Anisotropic two-mode Rabi model with a Kerr term: sixth level of a sector

A doublet (σz = ±1, σ₊ = σ₋† = |↑⟩⟨↓|) couples to untruncated oscillators a and b. In units of a's quantum,
H = a†a + b†b + 0.25σz + 0.2a†²a² + 0.25(abσ₊ + a†b†σ₋) + 0.3(a†b†σ₊ + abσ₋).
Enclose the sixth-lowest eigenvalue E among the states that H connects to |0,0,↓⟩ (no quanta in a, none in b).

Bounds are rounded outwards (lower ones down, upper ones up). Gaps and percentage errors come from the printed numbers.

abσ₊ annihilates |0,0,↓⟩, and a†b†σ₊ and a†b†σ₋ alternately generate |0,0,↓⟩, |1,1,↑⟩, |2,2,↓⟩, |3,3,↑⟩, |4,4,↓⟩, …. In this chain d(n) = ⟨n|H|n⟩ and β(n) = ⟨n−1|H|n⟩², counting sites from 0.
|2j,2j,↓⟩: d(2j) = 2j + 2j − 0.25 + 0.2(2j)(2j−1) = 0.8j² + 3.6j − 0.25, β(2j) = 0.0625(2j)².
|2j+1,2j+1,↑⟩: d(2j+1) = (2j+1) + (2j+1) + 0.25 + 0.2(2j+1)(2j) = 0.8j² + 4.4j + 2.25, β(2j+1) = 0.09(2j+1)².
Thus d = −0.25, 2.25, 4.15, 7.45, 10.15, 14.25, 17.75, 22.65, … and β = 0, 0.09, 0.25, 0.81, 1, 2.25, 2.25, 4.41, ….

For any weight q > 0, a link can lower the energy by at most qψ(n)² + (β/q)ψ(n−1)², by a completed square. So H ≥ diag R, with R(n) = d(n) − q(n) − β(n+1)/q(n+1) and q(0) = 0. For the tail, q(2j) = 0.25(2j) and q(2j+1) = 0.9(2j+1) give
R(2j) = 0.8j² + 3.6j − 0.25 − 0.25(2j) − 0.1(2j+1) = 0.8j² + 2.9j − 0.35,
R(2j+1) = 0.8j² + 4.4j + 2.25 − 0.9(2j+1) − 0.25(2j+2) = 0.8j² + 2.1j + 0.85.
Beyond site 8, R(n) ≥ R(9) = 22.05 ≥ x = 14.113, so there the pivots of H − x, eliminated inwards by p(n) = d(n) − x − β(n+1)/p(n+1), are at least q(n). From q(9) = 8.1, rounding down:
p(8): 12.837 − 7.29/8.1 → 11.937
p(7): 8.537 − 4/11.937 → 8.201
p(6): 3.637 − 4.41/8.201 → 3.099
p(5): 0.137 − 2.25/3.099 → −0.59
p(4): −3.963 + 2.25/0.59 → −0.15
p(3): −6.663 + 1/0.15 → 0.003
p(2): −9.963 − 0.81/0.003 → −279.963
p(1): −11.863 + 0.25/279.963 → −11.863
p(0): −14.363 + 0.09/11.863 → −14.356
With five negative pivots, Sylvester's law of inertia allows at most five levels below x, so E ≥ 14.113.

Cutting the chain after site 8 can only raise each level (Ritz). At x = 14.115, rounding up:
p(8): 12.835 → 12.835
p(7): 8.535 − 4/12.835 → 8.224
p(6): 3.635 − 4.41/8.224 → 3.099
p(5): 0.135 − 2.25/3.099 → −0.591
p(4): −3.965 + 2.25/0.591 → −0.157
p(3): −6.665 + 1/0.157 → −0.295
p(2): −9.965 + 0.81/0.295 → −7.219
p(1): −11.865 + 0.25/7.219 → −11.83
p(0): −14.365 + 0.09/11.83 → −14.357
Six are negative, so E < 14.115.

Likewise, with more digits and enough sites to converge, for levels 1 to 7:
level | uncoupled | lower | upper
1 | −0.25 | −0.2864 | −0.2863
2 | 2.25 | 2.1517 | 2.1518
3 | 4.15 | 4.0411 | 4.0412
4 | 7.45 | 7.3109 | 7.3110
5 | 10.15 | 9.9959 | 9.9960
6 | 14.25 | 14.1141 | 14.1142
7 | 17.75 | 17.5526 | 17.5527
Levels 2 and 3 stay at least 1.88 apart.

Levels 5 to 7 have the mean spacing D ≈ 3.78. Each row is a separate certificate, whose pivots keep more digits than the worked ones.
last site kept | lower (pivots) | upper (chain cut there) | gap/D | time
5 | 13.46 | 14.76 | 0.34 | 3 ms
6 | 14.08 | 14.20 | 0.032 | 3 ms
7 | 14.090 | 14.118 | 0.0074 | 3 ms
8 | 14.11400 | 14.11427 | 7.1e-5 | 4 ms
9 | 14.114140 | 14.114158 | 4.8e-6 | 4 ms
10 | 14.114156019 | 14.114156099 | 2.1e-8 | 5 ms

The uncertified eigenvector's largest weights are 71% on |5,5,↑⟩, 17% on |6,6,↓⟩ and 11% on |4,4,↓⟩, with ⟨a†a⟩ ≈ 5.07, ⟨b†b⟩ ≈ 5.07 and ⟨σz⟩ ≈ 0.447. Second-order perturbation theory about site 5 gives 14.25 + 2.25/4.1 − 2.25/3.5 ≈ 14.156, which is too high by 1.1% of D.